Delsarte–Yudin and Cohn–Woo three-point bounds for 45 particles on the sphere S⁵ with the logarithmic repulsion −ln r

N = 45 classical particles lie on the unit sphere in ℝ⁶, and r is the chord between two. The energy E sums −ln r over all 990 pairs, and E₀ is its minimum.

Bounds are rounded outwards (lower ones down, upper ones up). The percentages that pairs and triples leave or close come from the printed bounds.

With t = x·y = 1 − r²/2, a pair has f(t) = −½ ln(2 − 2t). The zonal polynomials of S⁵ are P₁ = t, P₂ = (6t² − 1)/5, P₃ = (8t³ − 3t)/5, P₄ = (80t⁴ − 48t² + 3)/35, P₅ = (24t⁵ − 20t³ + 3t)/7, P₆ = (112t⁶ − 120t⁴ + 30t² − 1)/21, … By the addition theorem, each structure factor S_k = 1 + (2/45) Σ_pairs P_k(t) is a sum of squares. For h = Σ c_k P_k,
E = 1012.5 c₀ − 22.5 h(1) + Σ_pairs (f − h) + 22.5 Σ_(k≥1) c_k S_k,
so E₀ ≥ 1012.5 c₀ − 22.5 h(1) if h ≤ f and c₁, c₂, … ≥ 0.

Where should h touch f? The uniform moments are ⟨t^j⟩ = 0, 1/6, 0, 1/16, 0, 1/32, … If S₁ to S_m vanished, a particle's 44 partners would have Σ t^j = 45⟨t^j⟩ − 1 = −1, 13/2, −1, 29/16, −1, 13/32, … up to j = m. Rule m, the Gauss or Radau quadrature for these sums, puts w partners at each root t of a polynomial. As f's derivatives are nonnegative, its Hermite interpolant there is an h ≤ f. Each has c_k ≥ 0, and proves E₀ ≥ 22.5 Σ w f. The last column is the rule's own 1 + Σ w P_(m+1)(t), which no real configuration can make negative. All entries are calculated from the unrounded t and w.
m | polynomial | t (w) | f(t) | lower bound | S_(m+1)
1 | 44t + 1 | −0.023 (44) | −0.3578 | −354.3 | −7.8
2 | (t + 1)(86t − 11) | −1 (5.88), 0.128 (38.12) | −0.6931, −0.2781 | −330.3 | −7.7
3 | 76t² + 10t − 11 | −0.452 (19.55), 0.320 (24.45) | −0.5330, −0.1535 | −318.88 | −1.7
4 | (t + 1)(88t² − 2t − 11) | −1 (1.14), −0.342 (21.92), 0.365 (20.94) | −0.6931, −0.4938, −0.1194 | −317.595 | −0.37
5 | 48t³ + 40t² − 8t − 5 | −0.889 (1.94), −0.316 (21.68), 0.371 (20.38) | −0.6646, −0.4837, −0.1145 | −317.497 | 3.3
At m = 6, the rule has a root outside (−1, 1). Rule 5 has S₇ = 1.4, S₈ = −0.38, S₉ = 0.86, S₁₀ = 1.3, S₁₁ = 1.2. Imposing S_k ≥ 0 up to k = 20 gives −317.493.

For an explicit h of degree 5, round the nodes to −0.9, −0.9, −0.3, −0.3, 0.4, 0.4 (doubled where h is tangent). Calculated unrounded and shown to 6 decimals, f's divided differences are
order 0: −0.667501, −0.667501, −0.477756, −0.477756, −0.091161, −0.091161
order 1: 0.263158, 0.316241, 0.384615, 0.552278, 0.833333
order 2: 0.088472, 0.113957, 0.239519, 0.401507
order 3: 0.042474, 0.096586, 0.231412
order 4: 0.041625, 0.103712
order 5: 0.047759
h = −0.667501 + 0.263158(t + 0.9) + 0.088472(t + 0.9)² + 0.042474(t + 0.9)²(t + 0.3) + 0.041625(t + 0.9)²(t + 0.3)² + 0.047759(t + 0.9)²(t + 0.3)²(t − 0.4)
= −0.347033 + 0.497823t + 0.253207t² + 0.191088t³ + 0.137143t⁴ + 0.047759t⁵
= −0.29626 + 0.578436 P₁ + 0.279578 P₂ + 0.144305 P₃ + 0.06 P₄ + 0.01393 P₅.
Here f − h = (t + 0.9)²(t + 0.3)²(t − 0.4)² f⁽⁶⁾(ξ)/720 ≥ 0, h(1) = 0.779989 and E₀ ≥ −317.52.

Could real particles follow rule 5? Call its shells A, B, C. The polynomials ℓ_a = Σ ℓ_ak P_k that are 1 on shell a and 0 on the others are 0.0685 − 0.077 P₁ + 1.1532 P₂, 0.4149 − 1.3145 P₁ − 2.1158 P₂, 0.5166 + 1.3916 P₁ + 0.9627 P₂. Sums of their products would be uniform averages, so a pair in shell c, at t, would carry 45 Σ ℓ_ak ℓ_bk P_k(t)/n_k − ℓ_a(1)δ_bc − ℓ_b(1)δ_ac triangles with the other sides a and b, where n_k = 1, 6, 20 counts harmonics. The table uses the unrounded t and ℓ, and takes each triangle on one of its sides.
ab on c | Gram determinant | count
AA on A | −2.776 | 0.121
AB on A | −1.179 | −0.49
AC on A | −0.132 | 1.306
BB on A | −0.167 | 3.762
BC on A | 0.181 | 18.412
CC on A | −0.311 | 0.661
BB on B | 0.638 | 8.875
BC on B | 0.737 | 11.473
CC on B | 0.538 | 7.26
CC on C | 0.689 | 11.59
The count is negative for AB on A. The count is positive, although a negative determinant forbids the triangle, for AA on A, AC on A, BB on A and CC on A.

For three distinct particles x, y, z let u = x·y, v = x·z, p = y·z − uv and q = (1 − u²)(1 − v²). The zonal polynomials of the azimuths about x become Q₀ = 1, Q₁ = p, Q₂ = (5p² − q)/4, Q₃ = (7p³ − 3pq)/4, Q₄ = (21p⁴ − 14p²q + q²)/8, Q₅ = (33p⁵ − 30p³q + 5pq²)/8, … Averaged over triples, M_k[i, j] = 43⟨u^i v^j Q_k⟩ + ⟨u^(i+j) (1 − u²)^k⟩ is positive semidefinite, by the same addition theorem, and the Gram determinant requires q ≥ p². A semidefinite program adds this up to total degree D, and interval arithmetic verifies its bound.
D | moments | nearest shells t (w) with w > 0.06, uncertified | lower bound | seconds
10 | 66 | −1 (0.6), −0.94 (0.5), −0.42 (13.2), −0.19 (9.8), 0.38 (19.8) | −317.4595 | 0.7
12 | 101 | …, −0.43 (10.3), −0.26 (11.3), 0.07 (1.9), 0.37 (18.9), 0.49 (0.5) | −317.4349 | 1.1
14 | 146 | …, −0.5 (3), −0.35 (15.6), −0.1 (4.1), 0.25 (3.1), 0.39 (17) | −317.4252 | 8.2
16 | 203 | …, −0.39 (17), −0.17 (3.5), −0.0006 (2.8), 0.34 (10.2), 0.41 (9.3) | −317.4168 | 24

The best of 1000 numerical descents has, numerically, 4 kinds of site (20 + 12 + 12 + 1), with t from −1 to 0.477. Its verified energy gives −317.4168 ≤ E₀ ≤ −317.3647. Random positions average −288.75, so the correlation energy (the amount that the upper bound saves) is 28.61. Pairs alone leave 0.45% of the correlation energy. Triples close 26.1% of that at D = 10, 45.3% at D = 12, 52.8% at D = 14 and 59.4% at D = 16, leaving 0.18%.

At D = 12 the gain over pairs (uncertified) falls to 91% without M₀, 42% without M₁, 50% without M₂ and 70% without M₃. It stays above 95% without any one of q ≥ p², M₄ and M₅. These tests don't cover the other constraints. At D = 16, S₁ to S₉ are 0, 0.00016, 0, 0.0012, 0.028, 3.7, 0.21, 1.0, 0.058 in the relaxed optimum (where 0 means under 10⁻⁴) and 0, 0.00016, 0.00085, 0.011, 0.066, 3.7, 0.082, 1.1, 0.059 in the trial. On the trial, the certificate's slack comes from penalized triangles (41%), M₄ (17%), M₃ (16%), M₁ (11%), M₀ (10%) and smaller terms (5%). No pair's slack can exceed the gap, so interval bounds on it show that a ground state has every r ≥ 0.37.